First hole band in a continuum model of MoSe₂/WS₂ at 0°

Take a moiré period of 8.2 nm and a mass of 0.6 mₑ, rounded so that a wave p = (h, j), in reciprocal vectors 60° apart, costs 50|p|² = 50(h² + hj + j²) meV. Summing over g = (1, 0), (−1, 1), (0, −1), and with illustrative couplings, one valley's holes see −16 Σ cos(g·r + 55°). K is (1/3, 1/3). With bands E₁(k) ≤ E₂(k) ≤ …, bound the first one's width W and the gap Δ = min E₂ − max E₁.

Bounds not marked as approximate are rounded outwards (lower ones down, upper ones up), scaled squared distances up and margins down. Percentages and bounds on W and Δ come from the printed numbers.

The potential is at least −27.6, so H ≥ 50|p|² − 27.6. Using that on the waves beyond a cutoff, in the Schur complement, gives a lower matrix to set against Ritz's. At Γ and ±K, combine each wave with its turns by 120°, which takes (1, 0) to (−1, 1), and by 240°, weighted by 1, ωᵐ and ω²ᵐ, with ω = exp(2πi/3). H conserves this rotation index m, and the waves with |p|² ≤ 1/3 give these small matrices:

k | m | diagonal entry | lowest level ≤ | with more waves
Γ | 0 | 0 | 0 | [−5.6, −5.5]
Γ | 1 | – | – | [41.0, 41.1]
Γ | 2 | – | – | [41.0, 41.1]
K | 0 | 50/3 − 16 cos 55° ≈ 7.49 | 7.5 | [5.0, 5.1]
K | 1 | 50/3 − 16 cos 175° ≈ 32.61 | 32.7 | [25.7, 25.8]
K | 2 | 50/3 − 16 cos 295° ≈ 9.905 | 10.0 | [8.1, 8.2]

Time reversal gives −K the levels of K, with m = 1 and 2 exchanged. In the whole zone |k| ≤ 1/√3, and one lower matrix serves for all levels below 35 if the omitted waves lie higher:

waves | omitted waves at least | upper − lower for E₁ and E₂ at the corners
13 | 50(√4 − 1/√3)² − 27.6 ≈ 74 | up to about 1.7
19 | 50(√7 − 1/√3)² − 27.6 ≈ 186 | up to about 0.016
37 | 50(√12 − 1/√3)² − 27.6 ≈ 389 | up to about 2.3×10⁻⁵

The symmetry k → −k, the rotations and a mirror with complex conjugation leave 1/12 of the zone, a triangle with corners Γ = (0, 0), M = (1/2, 0) and K = (1/3, 1/3). Cut it into cells, and let μ ≤ E₁ be the lower matrix's least eigenvalue. For any point c, μ − 50|k − c|² is concave in k, so its least value at the corners bounds the whole cell. With rounded entries, four triangles give E₁ ≥ −5.7:

corners | μ there | c | 50 × squared distance to c | least difference
Γ, (1/4, 0), (1/12, 1/12) | −5.6, −3.0, −4.7 | (0.02, 0) | 0.1, 2.7, 0.9 | −5.7
(1/12, 1/12), (1/4, 0), (1/6, 1/6) | −4.7, −3.0, −2.1 | (1/12, 1/12) | 0, 1.1, 1.1 | −4.7
(1/6, 1/6), M, K | −2.1, 2.3, 5.0 | (1/6, 1/6) | 0, 4.2, 4.2 | −2.1
(1/4, 0), M, (1/6, 1/6) | −3.0, 2.3, −2.1 | (0.24, 0.01) | 0.1, 3.3, 1.0 | −3.1

From above, freeze each cell's lowest state at its centre. Its energy is convex in k, so the corners prove E₁ ≤ 6.9:

corners | frozen state's energy there
Γ, M, (1/6, 1/6) | −4.9, 5.4, −1.9
(1/6, 1/6), (1/3, 1/12), (1/4, 1/4) | −1.9, 0.5, 2.1
(1/4, 1/4), (1/3, 1/12), K | 2.1, 0.7, 6.9
(1/3, 1/12), M, K | 1.3, 2.9, 6.6

E₂ is bounded from below like E₁, after adding to the lower matrix a large multiple of the projector on the centre's lowest state, which has rank one. Conversely, E₁ ≤ −5.585 at Γ, E₁ ≥ 5.098 at K and E₂ ≤ 8.150 at K, so Δ ≤ 3.052 and W ≥ 10.683. The slack is the distance to that, as a share of it. Now bisect the worst cell repeatedly, each half keeping its parent's bound if that is better. Here the corner values and distances aren't rounded.

triangles, at most | min E₁ ≥ | max E₁ ≤ | min E₂ ≥ | W ≤ | slack | time
4 | −5.7 | 6.9 | 7.0 | 12.6 | 18% | 95 ms
16 | −5.61 | 5.24 | 8.03 | 10.85 | 1.6% | 0.3 s
64 | −5.603 | 5.099 | 8.149 | 10.702 | 0.18% | 1.2 s

So 10.683 ≤ W ≤ 10.702 and 3.050 ≤ Δ ≤ 3.052 meV. The band is isolated, with Δ/W ≥ 0.28, and has m = 0, 0 and 0 at Γ, K and −K.

As the amplitude varies from its 16 meV, these are the lowest state's m and the least margin by which it lies below the next:

amplitude | Γ | K | −K
2 | 0, by 48 | 0, by 0.31 | 0, by 0.31
6 | 0, by 44 | 0, by 1.0 | 0, by 1.0
20 | 0, by 37 | 0, by 3.9 | 0, by 3.9
60 | 0, by 32 | 0, by 15 | 0, by 15